Young-diagram inequalities for an SU(4) strip with two sites, one hexagon and two heptagons per cell

For each n ∈ ℤ, the sites aₙ and bₙ have four states (colours), P swaps two sites, and

H = Σₙ [P(aₙ, bₙ₊₁) + P(bₙ, aₙ₊₂) + P(aₙ, aₙ₊₂)].

Bound the ground-state energy per cell, e, in exact rationals.

Bounds are rounded outwards (lower ones down, upper ones up), but values after ≈ are rounded to the nearest. The gap and percentages come from the printed bounds.

Averaged over n, let x = ⟨P(aₙ, bₙ₊₁) + P(bₙ, aₙ₊₂)⟩/2 and y = ⟨P(aₙ, aₙ₊₂)⟩, so that e = 2x + y. A block here is two groups of sites, with one coupling inside each and one between them. The sum P(A) of all swaps in a group equals Σ(column − row) over the boxes of its Young diagram, which has at most four rows and is written by row lengths. The swaps across are P(A; B) = P(A ∪ B) − P(A) − P(B), and α⊗β → γ gives the diagrams of A, B and A ∪ B. A block's lowest level, averaged over its images under the lattice's symmetries, is a linear inequality on the means, and a linear program combines these.

Single bonds give x ≥ −1 and y ≥ −1, so e ≥ −2 − 1 = −3. Such blocks of three or four gain nothing in x and y alone.

Blocks of five sites:
- P(a₁, b₁, b₄, a₅; a₃) is least for [211]⊗[1] → [2111], at −5 + 2 = −3, so x + y ≥ −3/2 (the last optimum had −2).
Then e = x + (x + y) ≥ −1 − 3/2 = −5/2 = −2.5. An optimal point is x = −1, y = −1/2. Such blocks of six gain nothing in x and y alone.

Bring in the uncoupled p = ⟨P(aₙ, bₙ) + P(bₙ, aₙ₊₁)⟩/2, q = ⟨P(aₙ, aₙ₊₁)⟩ and r = ⟨P(aₙ, aₙ₊₃)⟩, which must cancel in the end:
- P(a₁, b₁, b₂, b₄, a₅; a₃) is least for [221]⊗[1] → [2211], at −5 + 2 = −3, tied with [311]⊗[1] → [3111], so 2x + 2y + p ≥ −3.
- 3P(a₁, a₂, b₂; a₄) − P(a₁, a₂, b₂) is least for [111]⊗[1] → [1111], at 3(−6 + 3) − (−3) = −6, tied with [21]⊗[1] → [211] and [3]⊗[1] → [31], so 2x + 3y − p − q + 3r ≥ −6.
- P(a₁, b₁, a₂, b₄, a₅; a₃) is least for [221]⊗[1] → [2211], at −5 + 2 = −3, tied with [311]⊗[1] → [3111], so 2x + 2y + q ≥ −3.
- 2P(a₁, a₄; b₂) − P(a₁, a₄) is least for [11]⊗[1] → [111], at 2(−3 + 1) − (−1) = −3, tied with [2]⊗[1] → [21], so 4x − r ≥ −3.
Then e = (4/11)(x + y) + (1/11)(2x + 2y + p) + (1/11)(2x + 3y − p − q + 3r) + (1/11)(2x + 2y + q) + (3/11)(4x − r) ≥ −6/11 − 3/11 − 6/11 − 3/11 − 9/11 = −27/11 ≈ −2.4545. An optimal point is x = −21/22, y = −6/11, p = 0, q = 0, r = −9/11.

All two-group blocks of up to six among nine consecutive sites (ordered a₁, b₁, a₂, …), with 12 unknowns, give e ≥ −2.4310 from 11 inequalities, a separate certificate that is not printed. The uncoupled p, q and r were picked with hindsight, by trying subsets of the means in this program's certificate.

From above, take products of antisymmetrized blocks. A swap is −1 inside one, and between blocks its mean is the chance of equal colours. Periods of 1, 2, 3 and 4 cells were searched.
- Single sites, repeated every three cells: give colour 1 to a₁, b₁, b₃, colour 2 to a₂, b₂ and colour 3 to a₃. Then x = 0 and y = 0, so e ≤ 0.
- Pairs, repeated every four cells: antisymmetrize a₁b₂ in colours {1, 2}, a₂b₃ in colours {1, 2}, a₃b₄ in colours {3, 4} and a₄b₅ in colours {3, 4}. Then x = (−4×1 + 2×1/2 + 2×0)/8 = −3/8 and y = 0, so e ≤ −3/4 = −0.75.
- Up to four sites, repeated every four cells: antisymmetrize a₁b₁a₃b₄ in a singlet and a₂b₂b₃a₄ in a singlet. Then x = (4×1/4 − 4×1)/8 = −3/8 and y = (−2×1 + 2×1/4)/4 = −3/8, so e ≤ −9/8 = −1.125.

Numerically, weighted clusters of 8 sites certify e ≥ −2.518 (0.7 s), and a matrix-product state of bond dimension 32 certifies e ≤ −1.310 (16 s). The gap between the rational bounds −2.4310 (from all two-group blocks) and −9/8 is 1.306, about 63% of the best upper bound's depth below the infinite-temperature energy of 0.75.

The matrix-product state has x = −0.527, y = −0.258, p = 0.122, q = 0.249 and r = 0.150 (uncertified).

With coupling J on the y bonds, e = 2x + Jy. Leaving out the uncoupled pairs, the inequalities above give:

J | optimal x, y | e ≥
0 to 2 | −1, −1/2 | −2 − (1/2)J
2 to 4 | −1/2, −1 | −1 − J